Sturm sequences for two spins 4 in opposite fields

Two spins 4 with total Sᶻ = 0 have H = JS₁ᶻS₂ᶻ + b(S₁ᶻ − S₂ᶻ) + g(S₁⁺S₂⁻ + h.c.). Enclose the two lowest levels E₀ and E₁ for
  (a) J = −2, b = −1, g = 2
  (b) J = 2, b = −1, g = 1
  (c) J = −1, b = 4, g = 1

Bounds are rounded outwards (lower ones down, upper ones up). Percentages come from the rounded numbers as printed, and are rounded up.

(a) In the states with S₁ᶻ = k − 4, for k = 0 to 8, H is tridiagonal, and the squared element from k to k + 1 is cₖ = g²(k + 1)²(8 − k)². The diagonal is d = (40, 24, 12, 4, 0, 0, 4, 12, 24), and c = (256, 784, 1296, 1600, 1600, 1296, 784, 256). With √c ≤ (16, 28, 36, 40, 40, 36, 28, 16), Gershgorin gives E₀ ≥ −80. Gaussian elimination writes H − E as a sum of squares, weighted by the pivots q₀ = d₀ − E and qₖ₊₁ = dₖ₊₁ − E − cₖ/qₖ. By Sylvester's law of inertia, as many are negative as there are levels below E. They are exact fractions, shown rounded:
E | pivots (rounded) | levels below E
−67 | 107.00, 88.61, 70.15, 52.53, 36.54, 23.21, 15.16, 27.30, 81.62 | 0
−66 | 106.00, 87.58, 69.05, 51.23, 34.77, 19.98, 5.14, −74.52, 93.44 | 1
−39 | 79.00, 59.76, 37.88, 8.79, −143.08, 50.18, 17.17, 5.35, 15.15 | 1
−38 | 78.00, 58.72, 36.65, 6.64, −203.09, 45.88, 13.75, −7.01, 98.51 | 2
So −67 < E₀ < −66 and −39 < E₁ < −38. E₁ − E₀ is 28 to within 3.6%.

(b) The diagonal is d = (−24, −12, −4, 0, 0, −4, −12, −24, −40), and c = (64, 196, 324, 400, 400, 324, 196, 64). With √c ≤ (8, 14, 18, 20, 20, 18, 14, 8), Gershgorin gives E₀ ≥ −48.
E | pivots (rounded) | levels below E
−45.2 | 21.20, 30.18, 34.71, 35.86, 34.05, 29.45, 22.20, 12.37, 0.03 | 0
−45.1 | 21.10, 30.07, 34.58, 35.73, 33.91, 29.30, 22.04, 12.21, −0.14 | 1
−37.9 | 13.90, 21.30, 24.70, 24.78, 21.76, 15.52, 5.02, −25.15, 0.44 | 1
−37.8 | 13.80, 21.16, 24.54, 24.60, 21.54, 15.23, 4.52, −29.54, −0.03 | 2
So −45.2 < E₀ < −45.1 and −37.9 < E₁ < −37.8. E₁ − E₀ is 7.3 to within 1.4%.

(c) The diagonal is d = (−16, −15, −12, −7, 0, 9, 20, 33, 48), and c = (64, 196, 324, 400, 400, 324, 196, 64). With √c ≤ (8, 14, 18, 20, 20, 18, 14, 8), Gershgorin gives E₀ ≥ −45.
E | pivots (rounded) | levels below E
−39 | 23.00, 21.22, 17.76, 13.76, 9.93, 7.71, 16.98, 60.46, 85.94 | 0
−38.9 | 22.90, 21.11, 17.61, 13.50, 9.28, 4.80, −8.60, 94.69, 86.22 | 1
−26.4 | 10.40, 5.25, −22.96, 33.51, 14.46, 7.74, 4.56, 16.45, 70.51 | 1
−26.3 | 10.30, 5.09, −24.23, 32.67, 14.06, 6.84, −1.05, 246.16, 74.04 | 2
So −39 < E₀ < −38.9 and −26.4 < E₁ < −26.3. E₁ − E₀ is 12.6 to within 0.8%.